4-state Potts model on the pyrochlore lattice, with J₁, J₂, J₃ and J₃′

The infinite pyrochlore lattice has sites (0,0,0), (1,1,0), (1,0,1), (0,1,1), repeated with periods (2,2,0), (2,0,2) and (0,2,2), with metric R² = x² + y² + z². Each site has one of 4 colours s, and H = Σ J δ(sᵢ, sⱼ), counting each pair once, with couplings labelled by symmetry class.

class | R² | example | pairs per site
1 | 2 | (0,0,0) to (1,1,0) | 3
2 | 6 | (0,0,0) to (2,−1,1) | 6
3 | 8 | (0,0,0) to (−2,2,0), no site at its midpoint | 3
3′ | 8 | (0,0,0) to (2,2,0), a site at its midpoint | 3

Bound the ground-state energy per site, E₀, for (J₁, J₂, J₃, J₃′) = (1, −1, −1, 1), (−3, 1, 1, −1) and (5, 3, 5, 2).

With spatial averages P = ⟨δ(sᵢ, sⱼ)⟩, the energy per site is E = 3J₁P₁ + 6J₂P₂ + 3J₃P₃ + 3J₃′P₃′. An inequality that holds in every state of a small cluster can be averaged over all the cluster's symmetry images. That makes it a linear constraint on these moments in any configuration, periodic or not. Below, a, b, c, … are the values on a cluster's sites, in order, and brackets give the classes of their pairs. Each step adds a constraint that the last optimum violates, and minimizes E again. The steps were picked from a wider search, with the final certificate known.

For (1, −1, −1, 1), E = 3P₁ − 6P₂ − 3P₃ + 3P₃′. Term by term, E ≥ −9 at the moments (P₁, P₂, P₃, P₃′) = (0, 1, 1, 0).
On the triangle a (0,0,0), b (1,1,0), c (2,−1,1) [ab in class 1; ac, bc in 2], weights 1, 1, −1 give ⟨Σ N²⟩ = 3 + 2P₁ − 4P₂ ≥ 1, or L₁ = 1 + P₁ − 2P₂ ≥ 0. Here N is the total weight of the sites of one colour, and 4 integers with a given sum have the least Σ N² when as equal as possible. It was −1 at the last optimum; now linear programming gives E ≥ −6 at (0, 1/2, 1, 0).
On the right triangle a (2,−2,0), b (0,0,0), c (1,0,1) [bc in 1; ac in 2; ab in 3], weights −1, 1, 1 give ⟨Σ N²⟩ = 3 + 2P₁ − 2P₂ − 2P₃ ≥ 1, or L₂ = 1 + P₁ − P₂ − P₃ ≥ 0. It was −1/2, but (1, 1, 1, 0) still reaches −6.
On (0,0,0), (2,2,0), (1,0,1) [ac in 1; bc in 2; ab in 3′], weights 1, 1, −1 give ⟨Σ N²⟩ = 3 − 2P₁ − 2P₂ + 2P₃′ ≥ 1, or L₃ = 1 − P₁ − P₂ + P₃′ ≥ 0. It was −1; now E ≥ −5 at (1/3, 2/3, 2/3, 0).
On a (1,1,0), b (2,2,0), c (0,1,1), d (2,0,2), e (3,1,2), f (1,3,2) [ab, ac, de in 1; ad, bc, be, bf, cd, cf in 2; ae, af, bd, ef in 3; ce, df in a further class 4, with R² = 10], weights 2, 1, 1, −1, −1, −1 give ⟨Σ N²⟩ = 9 + 10P₁ − 10P₂ − 8P₃ ≥ 1, or L₄ = 4 + 5P₁ − 5P₂ − 4P₃ ≥ 0. It was −1/3; now E ≥ −19/4 at (1/3, 2/3, 7/12, 0).
On the tetrahedron a (0,0,0), b (2,2,0), c (0,1,1), d (2,0,2) [ac in 1; bc, cd in 2; bd in 3; ab, ad in 3′], weights 1, 1, −1, 1 give ⟨Σ N²⟩ = 4 − 2P₁ − 4P₂ + 2P₃ + 4P₃′ ≥ 1+1, or L₅ = 1 − P₁ − 2P₂ + P₃ + 2P₃′ ≥ 0. It was −1/12; now E ≥ −33/7 at (5/14, 9/14, 9/14, 0).
On a (4,0,0), b (1,1,0), c (1,0,1), d (3,2,1), e (3,1,2) [bc, de in 1; ad, ae, bd, ce in 2; be, cd in 3; ab, ac in 4], weights 1, 1, 1, −1, −1 give ⟨Σ N²⟩ = 5 + 4P₁ − 8P₂ − 4P₃ + 4P₄ ≥ 1, or 1 + P₁ − 2P₂ − P₃ + P₄ ≥ 0. On a (3,0,−1), b (3,−1,0), c (0,0,0), d (1,1,0), e (2,2,0), f (1,0,1) [ab, cd, cf, de, df in 1; ad, ae, bf, ef in 2; af, bd in 3; ce in 3′; ac, bc, be in 4], weights −1, −1, 1, 1, 1, 1 give ⟨Σ N²⟩ = 6 + 10P₁ − 4P₂ − 4P₃ + 2P₃′ − 6P₄ ≥ 1+1, or 2 + 5P₁ − 2P₂ − 2P₃ + P₃′ − 3P₄ ≥ 0. Adding these two with weights 3 and 1 cancels P₄ and leaves L₆ = 5 + 8P₁ − 8P₂ − 5P₃ + P₃′ ≥ 0. It was −1/2; now E ≥ −9/2 at (1/2, 1/2, 1, 0).
The certificate is E + 9/2 = (3/2)L₃ + (9/16)L₆ + (3/16)(1 − P₃) + (15/16)P₃′, in which no term is negative. From above, a search of periodic cells suggests colour 1 at (0,0,0), (−2,2,0), (3,3,0), (1,0,1), (0,1,1), (3,2,1), (2,3,1), (0,−2,2), (1,−1,2), (−2,0,2), (−1,1,2), (0,−1,3), (−1,0,3), (2,1,3), (1,2,3), (1,1,4); otherwise colour 2, with periods (4,4,0), (4,0,4), (0,4,4) (32-site cell). Per cell 48 of 96, 96 of 192, 96 of 96 and 0 of 96 pairs are alike, which matches the optimum, so E₀ = −9/2.
Relative to the ordering energy (a uniformly random configuration’s energy minus this one’s), −3/4 + 9/2 = 15/4, the gap went 120%, 40%, 40%, 13%, 6.7%, 5.7%, 0, and dropping one constraint reopens it to 13% (L₃) or 5.7% (L₆). The simpler choice of colour 1 at (0,0,0), (2,3,1), (3,1,2), (1,2,3); colour 2 at (3,3,0), (1,0,1), (0,2,2), (2,1,3); colour 3 at (1,1,0), (3,2,1), (2,0,2), (0,3,3); otherwise colour 4, with periods (4,0,0), (0,4,0), (0,0,4) (16-site cell) has moments (0, 1/2, 0, 0), so the certificate's nonzero terms are L₃ = 1/2, L₆ = 1 and 1 − P₃ = 1, and it lies (3/2)·(1/2) + (9/16)·1 + (3/16)·1 = 3/2 above the lower bound.

For (−3, 1, 1, −1), E = −9P₁ + 6P₂ + 3P₃ − 3P₃′. With L₁ to L₆, E ≥ −12 at (1, 0, 0, 1).
On (−1,−1,0), (0,0,0), (1,0,1) [ab, bc in 1; ac in 2], weights 1, −1, 1 give ⟨Σ N²⟩ = 3 − 4P₁ + 2P₂ ≥ 1, or L₇ = 1 − 2P₁ + P₂ ≥ 0. It was −1; now E ≥ −15/2 at (1/2, 0, 0, 1).
On (0,0,0), (2,2,0), (2,0,2) [bc in 3; ab, ac in 3′], weights −1, 1, 1 give ⟨Σ N²⟩ = 3 + 2P₃ − 4P₃′ ≥ 1, or L₈ = 1 + P₃ − 2P₃′ ≥ 0. It was −1; now E ≥ −6 at (1/2, 0, 0, 1/2).
On the regular tetrahedron a (0,0,0), b (2,2,0), c (2,0,2), d (0,2,2) [bc, bd, cd in 3; ab, ac, ad in 3′], weights −1, 1, 1, 1 give ⟨Σ N²⟩ = 4 + 6P₃ − 6P₃′ ≥ 1+1, or L₉ = 1 + 3P₃ − 3P₃′ ≥ 0. It was −1/2; now E ≥ −11/2 at (1/2, 0, 0, 1/3).
On the sites of L₅, weights −1, 1, 1, 1 give ⟨Σ N²⟩ = 4 − 2P₁ + 4P₂ + 2P₃ − 4P₃′ ≥ 1+1, or L₁₀ = 1 − P₁ + 2P₂ + P₃ − 2P₃′ ≥ 0. It was −1/6; now E ≥ −16/3 at (5/9, 1/9, 0, 1/3).
On a (0,−1,−1), b (2,1,−1), c (0,0,0), d (1,1,0), e (2,2,0), f (2,−1,1), g (1,0,1), k (0,1,1), l (2,0,2), m (0,2,2), with [ab] for δ(a, b), add these lines, whose means follow the arrows:
  [ck] − 2([bd] + [de] + [fg] + [gl]) − 3([ac] + [cd] + [cg] + [dk] + [gk] + [km]) − 4[dg] → −29P₁
  2([ad] + [ag] + [bg] + [df] + [dl] + [dm] + [eg] + [gm]) + [bc] + [cf] + [ek] + [kl] → 20P₂
  [ab] + [af] + [bf] + [el] + [em] + [lm] → 6P₃
  −([ak] + [bk] + [ce] + [cl] + [cm] + [fk]) → −6P₃′
Over 4¹⁰ states the least sum is −15, so L₁₁ = 15 − 29P₁ + 20P₂ + 6P₃ − 6P₃′ ≥ 0. It was −8/9; now E ≥ −56/11 at (7/11, 3/11, 0, 1/3).
The certificate is E + 56/11 = (6/11)L₇ + (5/11)L₉ + (3/11)L₁₁. Take colour 1 at (0,0,0), (1,1,0), (2,−1,1), (1,0,1), (0,1,1), (−1,2,1), (−1,1,2), (0,2,2); colour 2 at (2,1,−1), (1,2,−1), (−1,3,0), (0,−2,2), (1,−1,2), (0,−1,3), (−1,0,3), (0,0,4); colour 3 at (−2,2,0), (2,0,2), (3,1,2), (3,0,3), (2,1,3), (1,2,3), (1,1,4), (0,1,5); otherwise colour 4, with periods (4,4,0), (4,0,4), (0,4,4) (32-site cell). Per cell 56 of 96, 40 of 192, 0 of 96 and 32 of 96 pairs are alike, and the moments are (7/12, 5/24, 0, 1/3), so −56/11 ≤ E₀ ≤ −5. The gap, (6/11)·(1/24) + (3/11)·(1/4) = 1/11, comes from L₇ = 1/24 and L₁₁ = 1/4. The search did not close it.
Relative to the ordering energy, −3/4 + 5 = 17/4, the gap went 165%, 59%, 24%, 12%, 7.8%, 2.1%, and dropping one constraint widens it to 4.3% (L₇), 7.5% (L₉) or 7.8% (L₁₁). The simpler choice of colour 1 at (0,0,0), (1,0,1), (0,1,1), (0,3,3); colour 2 at (1,1,0), (2,2,0), (3,3,0), (3,2,1), (2,3,1), (0,5,1); otherwise colour 3, with periods (2,0,2), (2,4,−2), (−2,4,2) (16-site cell) has moments (5/8, 7/24, 1/4, 7/12), so the certificate's nonzero terms are L₇ = 1/24 and L₁₁ = 17/24, and it lies (6/11)·(1/24) + (3/11)·(17/24) = 19/88 above the lower bound.

For (5, 3, 5, 2), E = 15P₁ + 18P₂ + 15P₃ + 6P₃′. With L₁ to L₁₁, E ≥ 0 at (0, 0, 0, 0).
On a (0,0,0), b (1,1,0), c (2,2,0), d (1,0,1), e (0,1,1), f (2,0,2), g (0,2,2), add:
  2([bc] + [df] + [eg]) + [ab] + [ad] + [ae] + [bd] + [be] + [de] → 12P₁
  2([bf] + [bg] + [cd] + [ce] + [dg] + [ef]) → 12P₂
  3([cf] + [cg] + [fg]) → 9P₃
  2([ac] + [af] + [ag]) → 6P₃′
Over 4⁷ states the least sum is 5, so L₁₂ = −5 + 12P₁ + 12P₂ + 9P₃ + 6P₃′ ≥ 0. It was −5; now E ≥ 23/4 at (1/4, 0, 0, 1/3).
On a (3,0,−1), b (3,−1,0), c (4,0,0), d (1,1,0), e (2,2,0), f (1,0,1), g (3,2,1), k (2,0,2), l (3,1,2), add:
  3([de] + [df] + [eg] + [fk] + [gl] + [kl]) − ([ab] + [ac] + [bc]) → 15P₁
  3([dg] + [dk] + [ef] + [el] + [fl] + [gk]) + [ad] + [ae] + [bf] + [bk] + [cg] + [cl] → 24P₂
  3([dl] + [ek] + [fg]) + 2([af] + [ag] + [bd] + [bl] + [ce] + [ck]) → 21P₃
Over 4⁹ states the least sum is 6, so L₁₃ = −2 + 5P₁ + 8P₂ + 7P₃ ≥ 0. It was −3/4; now E ≥ 31/5 at (2/5, 0, 0, 1/30).
On the sites of L₁₁, add:
  2([bd] + [cd] + [cg] + [ck] + [de] + [dg] + [dk] + [fg] + [gk] + [gl]) + [ac] + [km] → 22P₁
  2([ad] + [ag] + [bg] + [df] + [dl] + [dm] + [eg] + [gm]) + [bc] + [cf] + [ek] + [kl] → 20P₂
  3([ab] + [af] + [bf] + [el] + [em] + [lm]) → 18P₃
  3([ak] + [bk] + [ce] + [cl] + [cm] + [fk]) → 18P₃′
Over 4¹⁰ states the least sum is 10, so L₁₄ = −5 + 11P₁ + 10P₂ + 9P₃ + 9P₃′ ≥ 0. It was −3/10; now E ≥ 334/53 at (17/53, 0, 3/53, 17/159).
On the sites of L₁₃, add:
  3([de] + [df] + [eg] + [fk] + [gl] + [kl]) − ([ab] + [ac] + [bc]) → 15P₁
  3([dg] + [dk] + [ef] + [el] + [fl] + [gk]) + 2([ad] + [ae] + [bf] + [bk] + [cg] + [cl]) → 30P₂
  3([dl] + [ek] + [fg]) + [af] + [ag] + [bd] + [bl] + [ce] + [ck] → 15P₃
Over 4⁹ states the least sum is 6, so L₁₅ = −2 + 5P₁ + 10P₂ + 5P₃ ≥ 0. It was −6/53; now E ≥ 536/85 at (5/17, 3/85, 3/85, 31/255).
The certificate is E − 536/85 = (8/17)L₁₂ + (18/17)L₁₃ + (6/17)L₁₄ + (3/85)L₁₅. Take colour 1 at (1,2,−9), (2,0,−6), (1,3,−6), (3,1,−2), (0,0,0), (−1,3,0), (1,0,1), (0,1,1), (2,3,1), (1,4,1), (0,5,1), (2,7,1), (1,8,1), (2,11,1), (1,−9,2), (0,−6,2), (−10,0,2), (1,−6,3), (1,−2,3), (−6,1,3), (0,0,4), (1,1,4), (0,1,5), (1,1,8); colour 2 at (0,2,−10), (3,1,−6), (0,2,−6), (0,2,−2), (−2,−2,0), (−5,−1,0), (−1,−1,0), (−2,2,0), (2,2,0), (1,5,0), (−2,−1,1), (2,−1,1), (−1,2,1), (3,2,1), (3,6,1), (0,9,1), (0,13,1), (−6,0,2), (−9,1,2), (1,3,2), (0,−5,3), (−9,0,3), (−5,0,3), (−1,0,3); colour 3 at (2,1,−9), (2,1,−5), (1,2,−5), (2,1,−1), (1,2,−1), (0,3,−1), (3,3,0), (2,6,0), (1,9,0), (0,12,0), (1,13,0), (−2,−5,1), (1,12,1), (1,−5,2), (0,−2,2), (1,−1,2), (3,1,2), (0,2,2), (0,−1,3), (1,2,3), (0,3,3), (1,0,5), (0,0,8), (1,0,9); otherwise colour 4, with periods (4,0,4), (0,4,4), (8,8,−8) (96-site cell). Per cell 72 of 288, 60 of 576, 16 of 288 and 40 of 288 pairs are alike, and the moments are (1/4, 5/48, 1/18, 5/36), so 536/85 ≤ E₀ ≤ 175/24. The gap, (8/17)·(7/12) + (18/17)·(17/36) + (6/17)·(13/24) + (3/85)·(41/72) = 2011/2040, comes from L₁₂ = 7/12, L₁₃ = 17/36, L₁₄ = 13/24 and L₁₅ = 41/72. The search did not close it.
Relative to the ordering energy, 27/2 − 175/24 = 149/24, the gap went 117%, 25%, 18%, 16%, 16%, and dropping one constraint widens it to 20% (L₁₂), 18% (L₁₃) or 18% (L₁₄). Dropping another loses only 0.064% (L₁₅) of that energy. The simpler choice of colour 1 at (0,0,0), (3,3,0), (3,0,3), (0,3,3); colour 2 at (0,1,1), (3,2,1), (3,1,2), (0,2,2); colour 3 at (1,1,0), (2,2,0), (2,1,3), (1,2,3); otherwise colour 4, with periods (4,0,0), (0,4,0), (0,0,4) (16-site cell) has moments (1/2, 0, 0, 0), so the certificate's nonzero terms are L₁₂ = 1, L₁₃ = 1/2, L₁₄ = 1/2 and L₁₅ = 1/2, and it lies (8/17)·1 + (18/17)·(1/2) + (6/17)·(1/2) + (3/85)·(1/2) = 203/170 above the lower bound.

The searches whose results were kept took 4 s.